Two-electron density-matrix bounds for phosphaethyne (HCP) with C–P at 1.8 Å, (8e, 8o)

The model geometry is linear, with these bond lengths in Å: C–P 1.54; C–H 1.08. From there C–P is set to 1.8 Å, the pieces moving rigidly. H is the Coulomb Hamiltonian of 8 electrons in the 8 natural orbitals of a ¹A₁ CASSCF/cc-pVDZ solution, with 7 inner orbitals (5 a₁, 1 b₁, 1 b₂) kept full. This finite model is defined by its integrals in double precision, and its lower bounds say nothing about the continuum.

Orbitals (C2v labels; main atomic weights):
1 (a₁): σ(C–H); H 1s 41%, C 2s 31%
2 (a₁): σ(C–P); P 3p 44%, C 2p 27%
3 (b₁), 4 (b₂): π(C–P); P 3p 53%, C 2p 46%
5 (b₁), 6 (b₂): π*(C–P); C 2p 54%, P 3p 46%
7 (a₁): σ*(C–P); P 3p 45%, C 2s 33%
8 (a₁): σ*(C–H); H 1s 50%, C 2p 35%

The determinant Φ with occupations |22220000⟩ lies at −379.0548 hartree. E is H's lowest singlet eigenvalue, in millihartree (mEh) from there, and −E will be called the correlation energy. How closely does each positivity condition bound E, and what does it forbid?

Energy bounds are rounded outwards (lower ones down, upper ones up). The gaps and percentages that follow come from the printed numbers, and are rounded down where marked ≥.

⟨H⟩ is linear in the one- and two-electron density matrices (the moments), so its minimum under conditions that every state obeys is a lower bound, here certified in interval arithmetic. The minimizing moments are called the optimum. With annihilators a, occupations n = a†a and their total N, ⟨B†B⟩ ≥ 0 for any linear combination B of monomials aa (D), a†a† (Q) or a†a (G). For aaa (T1) or a†aa (T2), the three-electron terms cancel in ⟨B†B + BB†⟩ ≥ 0. The moments are spin-invariant, and obey the sum rules ⟨X(N − 8)⟩ = ⟨XS_z⟩ = 0 for X = 1 or a†a. So the 8 electrons form 10 singlet and 18 triplet pairs, as do the 8 holes. The 352 distinct moments fill blocks of these sizes.
operators | A₁ | A₂ | B₁ | B₂
D, Q, spin 0 | 16 | 4 | 8 | 8
D, Q, spin 1 | 8 | 4 | 8 | 8
G, spin 0 | 24 | 8 | 16 | 16
G, spin 1 | 24 | 8 | 16 | 16
T1, spin 1/2 | 52 | 32 | 42 | 42
T1, spin 3/2 | 12 | 16 | 14 | 14
T2, spin 1/2 | 160 | 96 | 128 | 128
T2, spin 3/2 | 64 | 48 | 56 | 56

H couples Φ by V = 129 mEh to a function with occupations |22022000⟩ that lies Δ = 403 above it, so those two alone reach about Δ/2 − √(V² + Δ²/4) = −38. Full CI (492 ¹A₁ functions) gives a state Ψ with the leading weights |22220000⟩ 0.842, |22022000⟩ 0.035, |22200200⟩ 0.035, |22111100⟩ 0.032, |21121010⟩ 0.010, |21210110⟩ 0.010 and occupations 1.976, 1.958, 1.862, 1.862, 0.139, 0.139, 0.044, 0.019. Ψ proves E ≤ −161.89 and is numerically exact, so a lower bound's gap to that is its own slack. Among cheaper upper bounds, CISD (51 functions) gives −141, CISDT (159 functions) gives −142.5 and CISDTQ (333 functions) gives −160.61.

In the ladder, Pauli caps each spin orbital at one electron. An eigenvalue is the least value of a condition's mean square over B with coefficients of norm 1, and the last column has those below −10⁻⁵ of the next two conditions, at each optimum.
conditions | E ≥ | gap | gap over −E | seconds | eigenvalues
D | −3933 | 3771.11 | 2329% | 0.05 | Q −2.9, G −12
D+Pauli | −2500 | 2338.11 | 1444% | 0.05 | Q −1.0, G −5.9
DQ | −1074 | 912.11 | 563% | 0.06 | G −2.6, T1 −0.47
DG | −192.5 | 30.61 | 19% | 0.09 | Q −0.089, T1 −0.086
DQG | −183.8 | 21.91 | 14% | 0.1 | T1 −0.012, T2 −0.016
DQG+T1 | −170.76 | 8.87 | 5.5% | 0.3 | T2 −0.0060
DQG+T2 | −163.96 | 2.07 | 1.3% | 1.5 | –
DQG+T1+T2 | −163.96 | 2.07 | 1.3% | 1.7 | –

D alone lets orbital 1 [σ(C–H)] hold 3.89 electrons, and Pauli closes 38% of the D gap.

The D+Pauli optimum violates Q, for example on orbital 1 [σ(C–H)]. For B = a†₁↑a†₁↓, B†B = (1−n₁↑)(1−n₁↓) = 1 − n₁↑ − n₁↓ + n₁↑n₁↓ has the mean 0.008 in Ψ, but −0.986 in that optimum. In all, Q closes 61% of the D+Pauli gap. Imposing this inequality alone gives E ≥ −2126, or 26% of the gain from Q.

The DQ optimum violates G, for example on orbitals 3, 4 [π(C–P)] and 5, 6 [π*(C–P)]. Take B₁ = a†₅↑a₃↑ and B₂ = a†₆↓a₄↓.
rounded mean of | Ψ | DQ
B₁†B₁ = n₃↑(1−n₅↑) = n₃↑ − n₃↑n₅↑ | 0.923 | −0.148
B₂†B₂ = n₄↓(1−n₆↓) = n₄↓ − n₄↓n₆↓ | 0.923 | −0.148
B₁†B₂ = a†₃↑a₅↑a†₆↓a₄↓ = −a†₃↑a†₆↓a₅↑a₄↓ | −0.018 | 0.571
The last column's −0.148 for B₁ is already impossible, and the cross term makes it worse. For B = B₁ − B₂, ⟨B†B⟩ = −0.148 − 0.148 − 2×0.571 = −1.438, against 1.882 in Ψ. In all, G closes 98% of the DQ gap. Imposing this 2×2 block alone gains next to nothing. All of G on these 4 orbitals gives E ≥ −857, or 24% of the gain from G.

The DG optimum violates Q, for example on orbitals 3 [π(C–P)] and 5 [π*(C–P)]. Take B₁ = a†₅↑a†₅↓ and B₂ = a†₃↑a†₃↓.
rounded mean of | Ψ | DG
B₁†B₁ = (1−n₅↑)(1−n₅↓) = 1 − n₅↑ − n₅↓ + n₅↑n₅↓ | 0.906 | 0.908
B₂†B₂ = (1−n₃↑)(1−n₃↓) = 1 − n₃↑ − n₃↓ + n₃↑n₃↓ | 0.044 | 0.037
B₁†B₂ = a₅↓a₅↑a†₃↑a†₃↓ = a†₃↑a†₃↓a₅↓a₅↑ | −0.194 | −0.211
In the last column the cross term's size exceeds the Cauchy–Schwarz limit √(0.908×0.037) = 0.183. For B = B₁ + 4B₂, ⟨B†B⟩ = 0.908 + 16×0.037 − 8×0.211 = −0.188, against 0.058 in Ψ. In all, Q closes 28% of the DG gap. Imposing this 2×2 block alone gains next to nothing. All of Q on these 2 orbitals gains next to nothing.

The DQG optimum violates T1, for example on orbitals 1 [σ(C–H)], 2 [σ(C–P)], 7 [σ*(C–P)] and 8 [σ*(C–H)]. Take B₁ = a₈↑a₇↑a₁↑ and B₂ = a₈↑a₇↑a₂↑ (braces are anticommutators).
rounded mean of | Ψ | DQG
{B₁†, B₁} = n₁↑n₇↑n₈↑ + (1−n₁↑)(1−n₇↑)(1−n₈↑) = 1 − n₁↑ − n₇↑ − n₈↑ + n₁↑n₇↑ + n₁↑n₈↑ + n₇↑n₈↑ | 0.0024 | 0.0028
{B₂†, B₂} = n₂↑n₇↑n₈↑ + (1−n₂↑)(1−n₇↑)(1−n₈↑) | 0.0037 | 0.0020
{B₁†, B₂} = [n₇↑n₈↑ − (1−n₇↑)(1−n₈↑)]a†₁↑a₂↑ = −(1 − n₇↑ − n₈↑)a†₁↑a₂↑ | −0.0022 | −0.0050
In the last column the cross term's size exceeds the Cauchy–Schwarz limit √(0.0028×0.0020) = 0.0024. For B = B₁ + B₂, ⟨B†B + BB†⟩ = 0.0028 + 0.0020 − 2×0.0050 = −0.0052, against 0.0017 in Ψ. In all, T1 closes 60% of the DQG gap. Imposing this 2×2 block alone gives E ≥ −183.3, or 3.8% of the gain from T1. All of T1 on these 4 orbitals gives E ≥ −181.07, or 21% of that gain.

The DQG optimum violates T2, for example on orbitals 4 [π(C–P)] and 5, 6 [π*(C–P)]. Take B₁ = a†₅↑a₆↑a₄↑ and B₂ = a†₅↓a₆↑a₄↓.
rounded mean of | Ψ | DQG
{B₁†, B₁} = n₄↑(1−n₅↑)n₆↑ + (1−n₄↑)n₅↑(1−n₆↑) = n₅↑ − n₄↑n₅↑ + n₄↑n₆↑ − n₅↑n₆↑ | 0.0128 | 0.0106
{B₂†, B₂} = n₄↓(1−n₅↓)n₆↑ + (1−n₄↓)n₅↓(1−n₆↑) | 0.0107 | 0.0041
{B₁†, B₂} = −[n₆↑ + (1−n₆↑)]a†₄↑a†₅↓a₅↑a₄↓ = −a†₄↑a†₅↓a₅↑a₄↓ | −0.0049 | −0.0100
In the last column the cross term's size exceeds the Cauchy–Schwarz limit √(0.0106×0.0041) = 0.0066. For B = B₁ + B₂, ⟨B†B + BB†⟩ = 0.0106 + 0.0041 − 2×0.0100 = −0.0053, against 0.0137 in Ψ. In all, T2 closes 91% of the DQG gap. Imposing this 2×2 block alone gains next to nothing. All of T2 on these 3 orbitals gains next to nothing.

The DQG+T1 optimum violates T2, for example on orbitals 2 [σ(C–P)], 3, 4 [π(C–P)] and 5 [π*(C–P)]. Take B₁ = a†₅↓a₅↑a₃↑, B₂ = a†₄↓a₄↑a₃↑ and B₃ = a†₂↓a₃↑a₂↑.
rounded mean of | Ψ | DQG+T1
{B₁†, B₁} = n₃↑n₅↑(1−n₅↓) + (1−n₃↑)(1−n₅↑)n₅↓ = n₅↓ + n₃↑n₅↑ − n₃↑n₅↓ − n₅↑n₅↓ | 0.01277 | 0.01359
{B₂†, B₂} = n₃↑n₄↑(1−n₄↓) + (1−n₃↑)(1−n₄↑)n₄↓ | 0.01065 | 0.01042
{B₃†, B₃} = n₂↑(1−n₂↓)n₃↑ + (1−n₂↑)n₂↓(1−n₃↑) | 0.00964 | 0.00894
{B₁†, B₂} = [n₃↑ + (1−n₃↑)]a†₄↓a†₅↑a₅↓a₄↑ = a†₄↓a†₅↑a₅↓a₄↑ | 0.00492 | 0.00704
{B₁†, B₃} = −[n₃↑ + (1−n₃↑)]a†₂↓a†₅↑a₅↓a₂↑ = −a†₂↓a†₅↑a₅↓a₂↑ | −0.00204 | −0.00349
{B₂†, B₃} = −[n₃↑ + (1−n₃↑)]a†₂↓a†₄↑a₄↓a₂↑ = −a†₂↓a†₄↑a₄↓a₂↑ | 0.00453 | 0.00612
For B = 2B₁ − 3B₂ + 3B₃, the last column gives ⟨B†B + BB†⟩ = 4×0.01359 + 9×0.01042 + 9×0.00894 − 12×0.00704 − 12×0.00349 − 18×0.00612 = −0.00792, against 0.06863 in Ψ. In all, T2 closes 77% of the DQG+T1 gap. Imposing this 3×3 block alone gains next to nothing. All of T2 on these 4 orbitals gains next to nothing.

The optima's moments, here and above, are uncertified. In this selection, n with no arrow counts both spins, and S is an orbital's spin.
rounded mean of | Ψ | DQG+T1+T2 | DQG+T1 | DQG | DQ
n₁ | 1.976 | 1.976 | 1.973 | 1.966 | 1.299
n₂ | 1.958 | 1.956 | 1.951 | 1.949 | 1.206
n₃, n₄ | 1.862 | 1.856 | 1.852 | 1.847 | 1.208
n₅, n₆ | 0.139 | 0.145 | 0.150 | 0.155 | 0.792
n₇ | 0.044 | 0.045 | 0.051 | 0.051 | 0.789
n₈ | 0.019 | 0.020 | 0.021 | 0.029 | 0.705
a†₅↑a†₅↓a₃↓a₃↑ | −0.194 | −0.196 | −0.199 | −0.200 | −0.325
a†₇↑a†₇↓a₂↓a₂↑ | −0.068 | −0.069 | −0.075 | −0.069 | −0.056
a†₈↑a†₈↓a₁↓a₁↑ | −0.067 | −0.067 | −0.069 | −0.084 | 0.009
S₃·S₄ | −0.021 | −0.024 | −0.026 | −0.032 | 0.102
S₃·S₅ | −0.018 | −0.017 | −0.021 | −0.020 | 0.559

So −163.96 ≤ E ≤ −161.89. CISD provably holds at least 141/183.8 ≥ 76.7% of the correlation energy by DQG, and 141/163.96 ≥ 85.9% by DQG+T1+T2.